A renormalized lower bound for a spin-½ chain with XIZ, ZIX, XZX and X terms

Each site n ∈ ℤ has a spin ½, with Pauli matrices Xₙ, Yₙ, Zₙ, and

H = Σₙ [XₙZₙ₊₂ + ZₙXₙ₊₂ + 1.5 XₙZₙ₊₁Xₙ₊₂ − 0.5 Xₙ].

Bound the ground-state energy per site, e, by consistent marginals that a matrix-product tensor compresses.

Bounds are rounded outwards (lower ones down, upper ones up). Gaps come from the printed numbers.

Take the matrix-product state with A(↑) = [[10, −6], [6, 10]] and A(↓) = [[20, 3], [−3, −2]]. On the entries 11, 12, 22 of a symmetric M, its transfer map M → ΣAMAᵀ is [[500, 0, 45], [0, 15, −66], [45, 132, 104]], with leading eigenvalue 504.84. Contracting with the left and right fixed points [[0.903, 0.013], [0.013, 0.097]] and [[0.903, −0.013], [−0.013, 0.097]] (shown rounded) gives ⟨XₙZₙ₊₂⟩ = −0.44570, ⟨ZₙXₙ₊₂⟩ = −0.44570, ⟨XₙZₙ₊₁Xₙ₊₂⟩ = −0.52686 and ⟨Xₙ⟩ = 0.77809, so e ≤ −2.0707. Bond dimension χ = 32 gives e ≤ −2.103815. The best product state found has −1.937767, which puts the correlation energy at about 0.166048. Gaps to −2.103815, in brackets below, are fractions of that.

Minimizing the energy over density matrices of a window whose left and right marginals agree gives e ≥ −2.583 on 3 sites (289%), −2.280 on 4 (106%), −2.118 on 5 (8.5%), −2.116 on 6 (7.3%) and −2.1053 on 7 (0.89%), the last in 4 s.

Beyond six sites, keep only ω = (1⊗W⊗1)ρ(1⊗W⊗1)ᵀ, of side 4χ², where W sends the inner spins to the product of their matrices: ↑↑ → [[64, −120], [120, 64]], ↑↓ → [[218, 42], [90, −2]], ↓↑ → [[218, −90], [−42, −2]], ↓↓ → [[391, 54], [−54, −5]], and so on. If R and L multiply in one more spin's matrix on the right and on the left, the next length's ω′ ⪰ 0 has tr_right ω′ = (1⊗R)ω(1⊗R)ᵀ and tr_left ω′ = (L⊗1)ω(L⊗1)ᵀ. The true state meets all these conditions whatever the tensor, so each entry below is a lower bound on e. A column ends when it stalls, closes the gap or grows costly.

sites | side of ρ | the tensor above | a χ = 3 tensor with energy −2.1003 | a χ = 4 tensor with energy −2.10343
8 | 256 | −2.1064 (1.6%), 0.4 s | −2.1049 (0.65%), 1 s | −2.10452 (0.42%), 5 s
12 | 4096 | −2.1063 (1.5%), 0.6 s | −2.10436 (0.33%), 2 s | −2.10394 (0.075%), 20 s
16 | 65536 | −2.1063 (1.5%), 0.9 s | −2.10432 (0.30%), 4 s | −2.103898 (0.050%), 35 s
24 | 2²⁴ | not run | −2.10432 (0.30%), 9 s | −2.103898 (0.050%), 69 s

Compression leaves a gap of 0.000083 at best in this table, 18 times smaller than the 0.001485 of seven full sites. A random χ = 2 tensor gives −2.1134 (5.8%) on 12 sites. Altogether −2.103898 ≤ e ≤ −2.103815. The lower bound comes from the table's entry for 24 sites and χ = 4, and the upper from the state with χ = 32, by separate certificates that are not printed.

uncertified mean | optimum on 24 sites, χ = 4 | a trial state of large χ
XₙZₙ₊₂ | −0.4693 | −0.4694
ZₙXₙ₊₂ | −0.4693 | −0.4694
XₙZₙ₊₁Xₙ₊₂ | −0.5262 | −0.5260
Xₙ | 0.7517 | 0.7520